Is there a gap in a four-state chain with the moves 02 ↔ 11 and 22 ↔ 31?

Each site of an infinite chain has the states |0⟩, |1⟩, |2⟩, |3⟩, and H = Σhᵢ, where hᵢ acts on 2 consecutive sites as P₁ + P₂ + (1/2)P₃, with orthogonal projectors on
P₁: 2|02⟩ − 3|11⟩
P₂: |22⟩ − |31⟩
P₃: the span of |20⟩, |21⟩, |23⟩
Bound Δ, the infimum of the positive spectrum over all finite defects and domain walls between zero-energy states.

All bounds are rounded outwards (lower ones down, upper ones up). The percentage width comes from the printed bounds, as does the percentage after “at least”, which is rounded down.

The moves conserve the count N(1) + 2N(2) + 3N(3). Up to period 3, the repeating patterns on which no term acts are 0, 3, 01, 03, 001, 003, 013 and 033.

Upper bounds. H maps a finite defect in such patterns only to other shapes and positions of it, and any positive level among these is at least Δ. A search of thousands of defects for low levels gave these examples:
- …000 232 000… and …000 1132 000… form a closed class, which stays in place. On it 26H = [[34,−12], [−12,31]]. Here the lowest level is (65 − 3√65)/52 ≤ 0.7849.
- …000 2 000… and …000 11 000… form a closed class, which stays in place. On it 26H = [[21,−12], [−12,18]]. Here the lowest level is (39 − 3√65)/52 ≤ 0.2849.
- …333 1 000… and …333 22 000… form a closed class, which stays in place. On it 2H = [[1,−1], [−1,2]]. Here the lowest level is (3 − √5)/4 ≤ 0.190984.

On 3 sites, h₁+h₂ splits the strings on which it acts into connected classes:
002 011 (and 2 more with this spectrum): [[4,−6], [−6,9]]/13, eigenvalues 0, 1
020 110 (and 1 more with this spectrum): [[21,−12], [−12,18]]/26, characteristic polynomial 26x² − 39x + 9, eigenvalues (39 − 3√65)/52, (39 + 3√65)/52
021 102 111: [[21,0,−12], [0,8,−12], [−12,−12,36]]/26, characteristic polynomial 338x³ − 845x² + 462x − 36, eigenvalues 0.0932, 0.651, 1.76
022 031 112: [[21,−13,−12], [−13,13,0], [−12,0,18]]/26, characteristic polynomial x(13x² − 26x + 11), eigenvalues 0, (13 − √26)/13, (13 + √26)/13
120 (and 14 more with this spectrum): 1/2
202 211: [[21,−12], [−12,31]]/26, eigenvalues 1/2, 3/2
220 310 (and 1 more with this spectrum): [[2,−1], [−1,1]]/2, characteristic polynomial 4x² − 6x + 1, eigenvalues (3 − √5)/4, (3 + √5)/4
221 302 311: [[26,0,−13], [0,8,−12], [−13,−12,31]]/26, characteristic polynomial 52x³ − 130x² + 73x − 4, eigenvalues 0.0613, 0.737, 1.70
222 231 312: [[2,−1,−1], [−1,2,0], [−1,0,1]]/2, characteristic polynomial 8x³ − 20x² + 12x − 1, eigenvalues 0.0990, 0.777, 1.62

A short certificate, checked exactly, is M = 0.67{h₁,h₂} + 0.3{h₂,h₃} + 0.03{h₃,h₄} + 0.44{h₁,h₃} + 0.56{h₂,h₄} + {h₁,h₄} + ΣᵢΣ_P aᵢ(P) g(P) Pᵢ ≥ 0, where h = Σg(P) P:
projector | g | a₁, a₂, a₃, a₄ | g − Σa
P₁ | 1 | 0.35, 0.28, 0.28, 0.01 | 0.08
P₂ | 1 | 0.44, 0.35, 0.1, 0.03 | 0.08
P₃ | 1/2 | 0.01, 0.26, 0.14, 0.01 | 0.08
The anticommutators have total weight 1 at each distance up to 3, as in H², and farther terms commute and have products ≥ 0. So the translates of M add up to at most H² − 0.08H, and Δ ≥ 0.08.

Lower bounds. Let εₘ be the least nonzero level of m consecutive terms with open ends. Terms more than 1 apart commute, so their products are ≥ 0, and ‖h‖ ≤ 1. Squaring the block and adding its translates, as Knabe did, then gives Δ ≥ (mεₘ − 1)/(m − 1), which no length below makes positive. More flexibly, a semidefinite program makes Σᵢⱼhᵢhⱼ/(m − |i − j|) − γΣhᵢ/m + Y⊗1 − 1⊗Y ≥ 0 on the block, where Y acts on the excited states of m − 1 terms, within each class of strings that they connect. Over all translates Y cancels and only distant products are missing, so H² ≥ γH and Δ ≥ γ.
m | largest matrix | εₘ ≥ | in the class of | unknowns in Y | γ | seconds
2 | 3 | 0.0613 | 221 | 5 | fails (≈ −0.53) | 0.03
3 | 5 | 0.0341 | 2212 | 54 | 0.117 | 0.3
4 | 8 | 0.0341 | 12212 | 332 | 0.190982 | 1
5 | 13 | 0.0341 | 012212 | – | not run | 0.2

What mattered at m = 4. Each version of that inequality is limited by a worst block state (uncertified), whose products at distance 0, 1, … add up to about the best γ, in units of its energy. With Y = 0 it has ≈0, 40, 54, 6% of its energy on successive terms, whereas Y forces equal shares.
version | % of its energy in the leading parts of h | products by distance | γ
Y = 0 | P₁: 73, P₃: 21, P₂: 6 | 0.897, −1.123, ≈0, ≈0 | none
no products beyond distance 1 | P₃: 54, P₂: 30, P₁: 16 | 0.7316, −0.6392 | 0.0923
full | P₃: 72, P₂: 28 | 0.638, −0.447, ≈0, ≈0 | 0.190982

So 0.190982 ≤ Δ ≤ 0.190984, a width of 0.0010% of the upper bound. The level ε₅ ≤ 0.0342, with ≈0, ≈0, 36, 61, 3% of its energy on successive terms (averaged over its degenerate states), lies at least 82% below Δ: the ends put it inside the bulk gap.